Where the heavier nuclei go in HeH₄⁵⁺ as a piece of the face-centred cubic lattice

Sites 1–5 are fixed at (0,0,0), (1,0,1), (2,1,1), (3,1,0) and (3,2,1), in units of 1.1/√2. Arrangement I has He on 1; II has He on 2; III has He on 3; IV has He on 4; V has He on 5. The other sites hold protons. An electron in ℝ³ has H = −½Δ − Σ Zᵢ/rᵢ in atomic units, Zᵢ being the 5 charges and rᵢ its distances to them. How do I, II, III, IV and V rank by the ground energy E, and by E + U with the nuclear repulsion U?

Bounds are rounded outwards (lower ones down, upper ones up). Differences and the percentage come from the printed bounds.

First, each one's point group, its repulsion, and the upper bound from an atomic orbital exp(−Zᵢrᵢ) on the best site:
I (C₁): U = 6/1.1 + 3/√3.63 + 1/2.2 + 2/√6.05 + 2/√8.47 is in [8.98400, 8.98401]. Site 1 feels the potential 1/1.1 + 1/1.91 + 1/2.46 + 1/2.91 ≈ 2.18, and gives E ≤ −4.14.
II (C₁): U = 7/1.1 + 3/√3.63 + 2/2.2 + 1/√6.05 + 1/√8.47 is in [9.59748, 9.59749]. Site 2 feels the potential 2/1.1 + 1/1.91 + 1/2.2 ≈ 2.80, and gives E ≤ −4.72.
III (C₁): U = 8/1.1 + 3/√3.63 + 1/2.2 + 1/√6.05 + 1/√8.47 is in [10.05202, 10.05203]. Site 3 feels the potential 3/1.1 + 1/1.91 ≈ 3.25, and gives E ≤ −5.14.
IV (C₁): U = 7/1.1 + 3/√3.63 + 1/2.2 + 2/√6.05 + 1/√8.47 is in [9.54949, 9.54950]. Site 4 feels the potential 2/1.1 + 1/1.91 + 1/2.46 ≈ 2.75, and gives E ≤ −4.67.
V (C₁): U = 7/1.1 + 2/√3.63 + 2/2.2 + 1/√6.05 + 2/√8.47 is in [9.41622, 9.41623]. Site 5 feels the potential 2/1.1 + 1/2.2 + 1/2.91 ≈ 2.62, and gives E ≤ −4.54.

By Lieb's monotonicity theorem, E can't fall if none of the 10 distances shrinks. No matching of equal nuclei does that for any two of I, II, III, IV and V.

Write E = −k²/2. Relative to −½Δ + k²/2, each k/rᵢ has the eigenvalue 1/n on the nth shell of Sturmians (hydrogen orbitals with exponent k) about its site. Raising these to 1/(N+1) past shell N can only strengthen the attraction, and dropping them only weaken it, so finite matrices enclose E (Birman–Schwinger). The table has these enclosures, and how many of the 10 pairs they order.
N | I | II | III | IV | V | by E | by E+U | time
2 | [−5.72, −3.22] | [−5.85, −3.58] | [−5.99, −3.91] | [−5.89, −3.72] | [−5.88, −3.67] | 0 | 0 | 0.2 s
4 | [−4.65, −4.17] | [−5.05, −4.64] | [−5.37, −5.00] | [−5.11, −4.63] | [−5.05, −4.51] | 1 | 0 | 0.3 s
6 | [−4.51, −4.36] | [−4.96, −4.83] | [−5.295, −5.197] | [−5.00, −4.87] | [−4.93, −4.76] | 7 | 4 | 0.6 s
9 | [−4.471, −4.423] | [−4.927, −4.887] | [−5.273, −5.241] | [−4.971, −4.930] | [−4.886, −4.838] | 10 | 9 | 6.5 s

N = 9 leaves open I/V in E + U. The ground state is invariant under its point group, and the same shells give a floor ρ under the second invariant level. So an invariant Gaussian trial function with variance σ² has Temple's E ≥ ⟨H⟩ − σ²/(ρ − ⟨H⟩).
I: 565 functions (15 s) give E ≤ ⟨H⟩ ≤ −4.451978 and σ² ≤ 0.000112; with ρ = −3.83, E(I) ≥ −4.451978 − 0.000112/0.621978 ≥ −4.45216.
V: 565 functions (16 s) give E ≤ ⟨H⟩ ≤ −4.867758 and σ² ≤ 0.000138; with ρ = −3.65, E(V) ≥ −4.867758 − 0.000138/1.217758 ≥ −4.86788.

With the best bounds above, the differences in E are IV − III in [0.270, 0.343], II − IV in [0.003, 0.084], V − II in [0.019, 0.060] and I − V in [0.41559, 0.41591]. So III < IV < II < V < I. The widest enclosure is 5.2% of the least difference between III and I, 0.78884. Despite a smaller U, IV binds the electron better than II. The single orbitals wrongly put II below IV. The differences in E + U are V − I in [0.01630, 0.01664], IV − V in [0.030, 0.072], II − IV in [0.050, 0.132] and III − II in [0.068, 0.141]. So I < V < IV < II < III.